Error bounds on the electric field gradient at N1 in NHCHCHO

C₂H₃NO is the planar all-trans zigzag NH–CH–CH–O, numbered 1 to 4 in that order. Its chain bonds lie in the yz plane at ±30° to +y, with the even atoms towards +z, and all its angles are 120°, with the zigzag continued by the H on N1. It has N1–C2 = 1.27, C2–C3 = 1.49, C3–O4 = 1.21, N–H = 1.01 and C–H = 1.09 Å. Ĥ is the Coulomb Hamiltonian of 4 π electrons (26 more are frozen) in 4 orbitals: π₁² π₂² of Hartree–Fock (RHF) in cc-pVDZ, and the 2 virtual π combinations closest to the STO-3G space. Its rounded integrals define a finite-basis problem, not the continuum one. Energies are in mEh, with totals counted from E(RHF) = −206.772 Eh. The Fock levels are π₁ −555 (45% on O4), π₂ −453 (47% on N1), π₃ 156 and π₄ 335. Percentages are uncertified weights of orbitals on atoms and, below, of vectors in excitations i → a of the RHF determinant (only the largest are listed).

ψ is the lowest of 20 ¹A′ states (in Cs), and A is the electric field gradient at N1, Σq(3x² − r²)/r⁵ over all other charges q, about that nucleus (in a.u.). Operators are projected on these states. Atomic orbitals are the valence STO-3G functions, projected on the active orbitals and Löwdin-orthogonalized. Enclose ⟨A⟩ in ψ from the means E, a and standard deviations σ, Δ of Ĥ, A in trial states φ: the normalized Møller–Plesset wavefunctions through a given order. A sharp floor under the second level may be used. Bounds are rounded outwards. Widths are taken from the printed bounds; other table entries, intermediate steps and diagnostics use unrounded values.

As an exception, ratios quoted in the text come from the printed numbers. Bounds on sin θ and the margin after ± are rounded up, and the worst-case cos θ down.

The one-electron matrix of A has the rounded eigenvalues −2.547, 0.003, 0.008, 0.016, and the nuclei and frozen electrons add 2.879. Filling the unrounded ones from either end with 2 pairs gives A₋ = −2.21 ≤ A ≤ A₊ = 2.93. Shell by shell, RHF gives 2.8794 (nuclei and frozen electrons) − 2×0.1241 (π₁) − 2×0.8269 (π₂) ≈ 0.977. The determinant's Δ² = 2×0.899² (π₂ → π₃) + 2×0.724² (π₂ → π₄) + 2×0.358² (π₁ → π₃) + 2×0.286² (π₁ → π₄) ≈ 1.76², and its σ² = 223² is 28% π₁ π₂ → π₃ π₄, 18% π₂² → π₃² and 17% π₁² → π₃². The second ¹A′ level (25% π₁ → π₃), rounded down, is β = 329. A verified Cholesky factorization of Ĥ − β plus a rank-one term proves that only ψ lies below it (this step needs the whole matrix, and is not timed below).

Write ψ = φ cos θ + χ sin θ, with χ ⊥ φ. Any admixture of levels above β adds to the spread of φ's energy, so (Temple, Eckart) tan θ ≤ σ/(β − E), which for order 1 is 100.9/(329 + 48.5): at worst, sin θ = 0.2583 and cos θ = 0.9660. If B ⪰ 0 has mean b in φ, Cauchy–Schwarz gives ⟨B⟩ ≥ ⟨ψ|B|φ⟩²/b ≥ (b cos θ − Δ sin θ)²/b for a positive bracket (Weinhold). Here a = 0.961 and Δ = 1.564. For B = A + 2.21 the bracket is 3.171×0.9660 − 1.564×0.2583 = 2.659, so ⟨A⟩ ≥ −2.21 + 2.659²/3.171 ≈ 0.02. For B = 2.93 − A the bracket is 1.969×0.9660 − 1.564×0.2583 = 1.498, so ⟨A⟩ ≤ 2.93 − 1.498²/1.969 ≈ 1.8. Without Δ, the bound a ± (A₊ − A₋) sin θ = 0.961 ± 1.33 is 1.5 times as wide.

The same steps for each trial state, with the milliseconds taken to find it, give:
φ | dimension | ms | E | σ | a | Δ | sin θ ≤ | lower | upper
RHF | 1 | <0.1 | 0.0 | 223 | 0.977 | 1.76 | 0.561 | −1.36 | 2.73
order 1 | 15 | 0.1 | −48.5 | 101 | 0.961 | 1.56 | 0.259 | 0.02 | 1.79
order 2 | 20 | 0.1 | −58.6 | 49.1 | 0.950 | 1.47 | 0.126 | 0.54 | 1.34
order 3 | 20 | 0.2 | −60.9 | 24.9 | 0.943 | 1.43 | 0.0638 | 0.75 | 1.13
order 4 | 20 | 0.2 | −61.4 | 12.8 | 0.940 | 1.41 | 0.0327 | 0.84 | 1.04
order 6 | 20 | 0.3 | −61.6 | 3.11 | 0.940 | 1.40 | 0.00797 | 0.917 | 0.963
order 8 | 20 | 0.4 | −61.6 | 0.654 | 0.9405 | 1.39 | 0.00168 | 0.9358 | 0.9452

The RHF value, 0.97724, is first excluded by order 6, and order 8 proves that correlation in this space lowers ⟨A⟩ by 0.0320 to 0.0415 a.u. ⟨A⟩ is positive, as order 1 is the first to prove. The width at order 8 is 26% of 0.0365, the distance from RHF's 0.9772 to the uncertified true 0.9407.

Diagonalization (uncertified) gives E₀ = −61.59 and ⟨A⟩ = 0.94070, and locates the slack. For some of the trial states, the table compares the bound on sin θ that an exact E₀ would allow with the true value, and then shows what the error χ is made of and how much it changes ⟨A⟩:
φ | E − E₀ | Eckart's √((E − E₀)/(β − E₀)) | true sin θ | χ | unsigned cosine of χ and (A − a)φ | linear term, sin 2θ ⟨χ, Aφ⟩ | ⟨A⟩ − a
order 1 | 13 | 0.19 | 0.13 | 81% doubles | 0.016 | −0.0067 | −0.020
order 2 | 3.0 | 0.088 | 0.064 | 67% doubles | 0.033 | −0.0062 | −0.0092
order 3 | 0.68 | 0.042 | 0.030 | 56% doubles | 0.021 | −0.0018 | −0.0025
order 4 | 0.16 | 0.021 | 0.014 | 49% doubles | 0.010 | 0.00042 | 0.00023
order 6 | 0.0088 | 0.0048 | 0.0034 | 55% doubles | 0.082 | 0.00077 | 0.00076

At order 2, the bound on sin θ is 2.0 times the truth: it allows for an error only 391 above E₀, while the root-mean-square excitation is 772. For order 2, (A − a)φ is 95% singles and χ mainly doubles, and taking the two as parallel overstates the linear term 30-fold.

With order 8's sin θ ≤ 0.00168, other observables are bounded too:
observable | range | RHF | a | Δ | lower | upper
dipole moment μ_z, Σqz over all charges q, about the centre of nuclear charge (in D) | [−4.7, 7.1] | 0.566 | 0.698 | 2.35 | 0.690 | 0.707
double occupancy of C3, n↑n↓ in its atomic π orbital | [0, 1] | 0.137 | 0.0811 | 0.273 | 0.0802 | 0.0821

Varying C3–O4, with new orbitals, order 8 gives:
C3–O4 | β − E | σ | sin θ ≤ | range | a | Δ | lower | upper
1.10 Å | 453 | 0.469 | 0.00104 | [−2.21, 2.93] | 0.9385 | 1.39 | 0.9355 | 0.9414
1.21 Å | 391 | 0.654 | 0.00168 | [−2.21, 2.93] | 0.9405 | 1.39 | 0.9358 | 0.9452
1.30 Å | 347 | 0.848 | 0.00245 | [−2.22, 2.94] | 0.942 | 1.39 | 0.934 | 0.949
1.50 Å | 279 | 1.48 | 0.00532 | [−2.23, 2.95] | 0.946 | 1.40 | 0.931 | 0.961